A two-dimensional donor with Rashba coupling, in a Zeeman field

In effective atomic units, H = ½p² + (σ_xp_y − σ_yp_x) − σ_z − 1/r, with Pauli matrices σ. Enclose E, the lowest level with J_z = L_z + σ_z/2 = 1/2, in the 2D continuum.

Bounds, including intermediate ones, are rounded outwards (lower ones down, upper ones up), and each ε up to which W ≥ 0 is proved is rounded down. Gaps and percentages come from the printed numbers.

Without the attraction, H₀ has the lowest band ½p² − √(p_y² + p_x² + 1²). At its minimum the spin lies along the field, and the energy is E₀ = −1.

Absorbing the coupling into a matrix gauge field costs at most (1 + 1)/2, so the diamagnetic inequality gives E ≥ −2 − 1 − 1 = −4. Giving 0.335p² to the attraction puts its lowest level in this sector, n = 1/2, at −2/0.67. Then the band of H₀ − 0.335p² starts at −1²/0.66 − 0.33·1²/2 ≥ −1.681. Together, E ≥ −4.667. From above, the trial function e^(−λr) with n, m, spin = 1/2, 0, ↑ has ⟨H⟩ = 0.5λ² − 2λ − 1, and λ = 2 gives E ≤ −3.

To prove E ≥ ε, show that H − ε has no negative eigenvalue. For a share t of the kinetic energy, write H − ε = [t(p² + λ²)/2 − 1/r] + W. The bracket is diagonal in the Sturmians, which are Coulomb functions with the common exponent λ and ⟨1/r⟩ = 1. Its entries are tλn − 1, with n = radial nodes + |m| + ½, so only the first few are negative. If W ≥ 0, then W ≥ WP(PWP)⁻¹PW for any projector P (Aronszajn), and with P on a few Sturmians that leaves a finite matrix. For one function φ, with w = ⟨s, Wφ⟩ on each Sturmian s, the determinant changes sign, so that one negative eigenvalue is lifted, if ⟨φ, Wφ⟩ + Σw²/(tλn − 1) < 0. Sturmians left out of a table have w = 0.

Take t = 0.536, λ = 3 and ε = −3.73. Then the band of H₀ − 0.268p² starts at −1²/0.928 − 0.464·1²/2 ≥ −1.30959. That is at least ε + tλ²/2 = −1.318, so W ≥ 0. For the single Sturmian φ with n, m, spin = 1/2, 0, ↑,
  Wφ = [0.696/r − 0.77 + (σ_xp_y − σ_yp_x) − σ_z]φ.
The table has each operator's element between s and φ at λ = 1. By scaling, w is their sum with the weights −0.77/3 ≈ −0.25667, 1 and −1/3 ≈ −0.33333, plus 0.696 for s = φ.
s (n, m, spin) | overlap | σ_xp_y − σ_yp_x | σ_z | w | tλn − 1 | w²/(tλn − 1)
1/2, 0, ↑ | 1/2 | 0 | 1/2 | 0.4010 | −0.196 | −0.8204
3/2, 0, ↑ | −1/2 | 0 | −1/2 | 0.2950 | 1.412 | 0.06163
3/2, 1, ↓ | 0 | √2/2 | 0 | 0.7071 | 1.412 | 0.3541
The last column and ⟨φ, Wφ⟩ = 0.4010 add up to −0.0037 < 0. That lifts the bracket's only negative entry, so E ≥ −3.73.

A mixture φ = Σ c·s does better, at t = 0.51, λ = 3 and ε = −3.62. Then the band of H₀ − 0.255p² starts at −1²/0.98 − 0.49·1²/2 ≥ −1.26541. That covers ε + tλ²/2 = −1.325. With ⟨X⟩ for ⟨s, Xφ⟩ at λ = 3,
  w = ⟨s, Wφ⟩ = 1.47·n·c − 0.88⟨1⟩ + ⟨σ_xp_y − σ_yp_x⟩ − ⟨σ_z⟩.
s (n, m, spin) | c | ⟨1⟩ | ⟨σ_xp_y − σ_yp_x⟩ | ⟨σ_z⟩ | w | tλn − 1 | w²/(tλn − 1)
1/2, 0, ↑ | 10 | 1.8333 | −1.4142 | 1.8333 | 2.4892 | −0.235 | −26.366
3/2, 0, ↑ | −1 | −2.1667 | 0 | −2.1667 | 1.8684 | 1.295 | 2.6957
3/2, 1, ↓ | −2 | −1.0000 | 7.0711 | 1.0000 | 2.5411 | 1.295 | 4.9862
5/2, 0, ↑ | 0 | 0.33333 | 1.4142 | 0.33333 | 0.78754 | 2.825 | 0.21955
5/2, 1, ↓ | 0 | 0.57735 | −1.2247 | −0.57735 | −1.1554 | 2.825 | 0.47255
Here Σ cw = 17.94 and the last column sums to −17.99. Their total is negative, so E ≥ −3.62.

Now P takes all Sturmians with n ≤ N. The upper bound is Rayleigh–Ritz's in the same shells, with its own λ, and both are checked in interval arithmetic.
N | functions | λ | t | lower | upper | gap/binding | seconds, given λ
1/2 | 1 | 2.7 | 0.61 | −3.73 | −3.00 | 0.28 | 0.009
3/2 | 3 | 2.6 | 0.62 | −3.6086 | −3.593 | 0.0060 | 0.008
5/2 | 5 | 2.9 | 0.54 | −3.60590 | −3.60492 | 3.8e-4 | 0.009
9/2 | 9 | 2.9 | 0.54 | −3.6056728 | −3.6056713 | 5.8e-7 | 0.009
The binding energy obeys 2.6056713 ≤ E₀ − E ≤ 2.6056728, and relative gaps use its lower end. The earlier lower bounds fall short of the best upper one by 15% (diamagnetic inequality), 41% (shared kinetic energy), 4.8% (one-function projection) and 0.55% (mixture).

Perturbation theory from −2 adds −1 at first order, and −1 (|m| = 1) at second order. Its total, −4.000, is below the best lower bound by 15% of the binding energy.

At N = 5/2 and λ = 2.9, a small t leaves more Sturmians with tλn < 1, and a large t makes W ≥ 0 fail sooner:
t | 1/(tλ) | W ≥ 0 is proved up to ε = | lower
0.05 | 6.90 | −1.212 | none found
0.1 | 3.45 | −1.427 | none found
0.3 | 1.15 | −2.326 | −3.6084
0.54 | 0.639 | −3.588 | −3.60590
0.77 | 0.448 | −5.527 | −5.53

The best Ritz function's moments (uncertified), with the first trial's in brackets, are ⟨1/r⟩ ≈ 4.37 (4.00), ⟨r⟩ ≈ 0.440 (0.500), ⟨σ_xp_y − σ_yp_x⟩ ≈ −1.23 (0) and ⟨σ_z⟩ ≈ 0.804 (1.00). The weights of abs(m) = 0 and 1 are 0.9022 and 0.0978.

Other levels, bounded the same way:
sector | level | lower | upper | level − E ≥ | ≤
J_z = −1/2 | 1 | −2.4690 | −2.4689 | 1.1366 | 1.1368
J_z = 3/2 | 1 | −1.5387 | −1.5386 | 2.0669 | 2.0671
J_z = −3/2 | 1 | −1.3425 | −1.3424 | 2.2631 | 2.2633

Varying the Zeeman field:
Zeeman field | E₀ | binding at least | at most
0 | −0.5 | 2.3828 | 2.3829
0.5 | −0.625 | 2.5957 | 2.5958
1 | −1 | 2.6056 | 2.6057
2 | −2 | 2.4564 | 2.4565
4 | −4 | 2.3046 | 2.3047
So the binding energy isn't monotonic in it.